How much frustration a ferromagnet on the frustrated bilayer J₁–J₂ square lattice survives, J = (−0.25, −1, J₃, −0.25, −1)

Spins 1/2 sit on the infinite frustrated bilayer J₁–J₂ square lattice. Its 2D cell has two sites (A1, A2), and A1(1,0) is A1 shifted by (1,0) cells. Each cell's 17 bonds form five symmetry classes:
class 1, J₁ = −0.25: A1–A1(1,0), A1–A1(0,1), A2–A2(1,0), A2–A2(0,1) (in a layer, making separate nets)
class 2, J₂ = −1: A1–A1(1,1), A1–A1(1,−1), A2–A2(1,1), A2–A2(1,−1) (in a layer, making separate nets)
class 3, J₃ > 0: A1–A2 (rungs, making dimers)
class 4, J₄ = −0.25: A1–A2(1,0), A1–A2(−1,0), A1–A2(0,1), A1–A2(0,−1) (diagonals between the layers, making separate nets)
class 5, J₅ = −1: A1–A2(1,1), A1–A2(1,−1), A1–A2(−1,1), A1–A2(−1,−1) (diagonals between the layers, making separate nets)
H = Σ J Sᵢ·Sⱼ counts each bond once, with ħ = 1. Bound J₃*, the largest J₃ at which the fully polarized state is a ground state.

Bounds are rounded outwards (lower ones down, upper ones up), and a tiny safety margin can shift even round values. Gaps come from the printed bounds.

Let p₁, p₂, p₃, p₄, p₅ average the singlet projector Π = 1/4 − S·S by class. A cell's energy exceeds the polarized state's by p₁ + 4p₂ − J₃p₃ + p₄ + 4p₅. Three spins obey aΠ₁₂ + bΠ₂₃ ≥ Π₁₃/(1/a + 1/b) for a, b > 0, like conductances in series. The path A1–A2(1,1)–A2 spans a class-3 bond. Sharing each ferromagnetic coupling among that path's symmetry copies gives 4 to its one class-2 bond and 4 to its one class-5 bond. So J₃* ≥ 1/(1/4 + 1/4) = 2.

To test a magnon, tilt the spins by small angles proportional to u = 0, 1 on A1, A2 in every cell. A bond's Π is then proportional to (Δu)², and by class Σ(Δu)² is 0, 0, 1, 4 × 1² = 4 and 4 × 1² = 4. So J₃* ≤ (0.25 × 4 + 4)/1 = 5.

Each of these optimized states lies below the polarized one for J₃ over its entry, by interval arithmetic.
state | J₃* ≤
two magnons over 3000 nearby relative positions, with Bloch phases (0°, 0°) per cell | 4.501
three magnons over 9000 nearby relative positions, with Bloch phases (0°, 0°) per cell | 4.334
four magnons over 12000 nearby relative positions, with Bloch phases (0°, 0°) per cell | 4.000
one 10-site cluster, repeated by (2,−1) (1,2), with p₃ = 1.00 | 2.501
one 12-site cluster joined by three 4-site gates, repeated by (2,−2) (1,2), with p₃ = 1.00 | 2.501

Spread the coefficients of p₁ + 4p₂ − J₃p₃ + p₄ + 4p₅ over a cluster to make an operator W, perhaps with added terms whose weights cancel over equivalent places. If W ≥ 0, then summing its symmetry copies shows that no state lies below the polarized one, so J₃* ≥ J₃. Here are six of 50 clusters tried with tuned weights, each the best trade-off of bound and simplicity in its size range, except II, picked as a weaker contrast:
I, a 6-site simplex: A1, A2, A1(1,0), A1(0,−1), A2(1,0), A2(0,−1)
II, a tetrahedron with two of its 26 neighbours: A1, A2, A1(0,−1), A2(1,0), A1(−1,0), A2(0,1)
III, an 8-site simplex: A1, A2, A1(1,0), A1(0,−1), A2(1,0), A2(0,−1), A1(1,−1), A2(1,−1)
IV, a class-3 bond with eight of its 16 neighbours: A1, A2, A1(1,0), A1(−1,0), A1(0,1), A1(0,−1), A2(1,0), A2(−1,0), A2(0,1), A2(0,−1)
V, a tetrahedron with eight of its 20 neighbours: A1, A2, A1(1,0), A2(1,0), A1(0,1), A1(0,−1), A2(0,1), A2(0,−1), A1(1,1), A1(1,−1), A2(1,1), A2(1,−1)
VI, a 6-site simplex with eight of its 24 neighbours: A1, A2, A1(1,0), A1(0,−1), A2(1,0), A2(0,−1), A1(1,−1), A2(1,−1), A1(−1,1), A2(−1,1), A1(−1,0), A1(0,1), A2(−1,0), A2(0,1)
The table has the best J₃ at which a search by Newton's method certified each, to 0.001, with the number of free weights in brackets.
cluster | sites | equal weights | tuned weights | added pair terms | added four-site terms | gap relative to 2.501 | seconds
I | 6 | 1.499 | 2.499 (1) | none free | none free | 0.080% | 0.2
II | 6 | 0.499 | none free | none free | none free | 80% | <0.1
III | 8 | 2.499 | none free | none free | none free | 0.080% | 0.2
IV | 10 | 2.499 | 2.499 (1) | none free | none free | 0.080% | 0.8
V | 12 | 2.499 | 2.499 (5) | none free | not run | 0.080% | 0.4
VI | 14 | 2.499 | 2.499 (8) | none free | not run | 0.080% | 1

At J₃ = 2.49, number the sites of I from 1 to 6 and share out these weights evenly:
Π, class 1, total 1: 1 over 1–3, 1–4, 2–5, 2–6
Π, class 2, total 4: 4 over 3–4, 5–6
Π, class 3, total −2.49: −0.4 over 1–2; −2.09 over 3–5, 4–6
Π, class 4, total 1: 1 over 1–5, 1–6, 2–3, 2–4
Π, class 5, total 4: 4 over 3–6, 4–5
Interval Cholesky factorization proves W ≥ 0.0099 outside the polarized multiplet, where it vanishes, so J₃* ≥ 2.49. The table's 2.499 comes from a separate certificate at that J₃, with the weights tuned to seven decimals.

The best lower bound is the table's entry for I with tuned weights, whose certificate isn't printed. So 2.499 ≤ J₃* ≤ 2.501. The two sides are only 0.002 apart. The softest single magnon found would put the threshold at 5.000, which the state of one 10-site cluster proves too high by at least 2.499.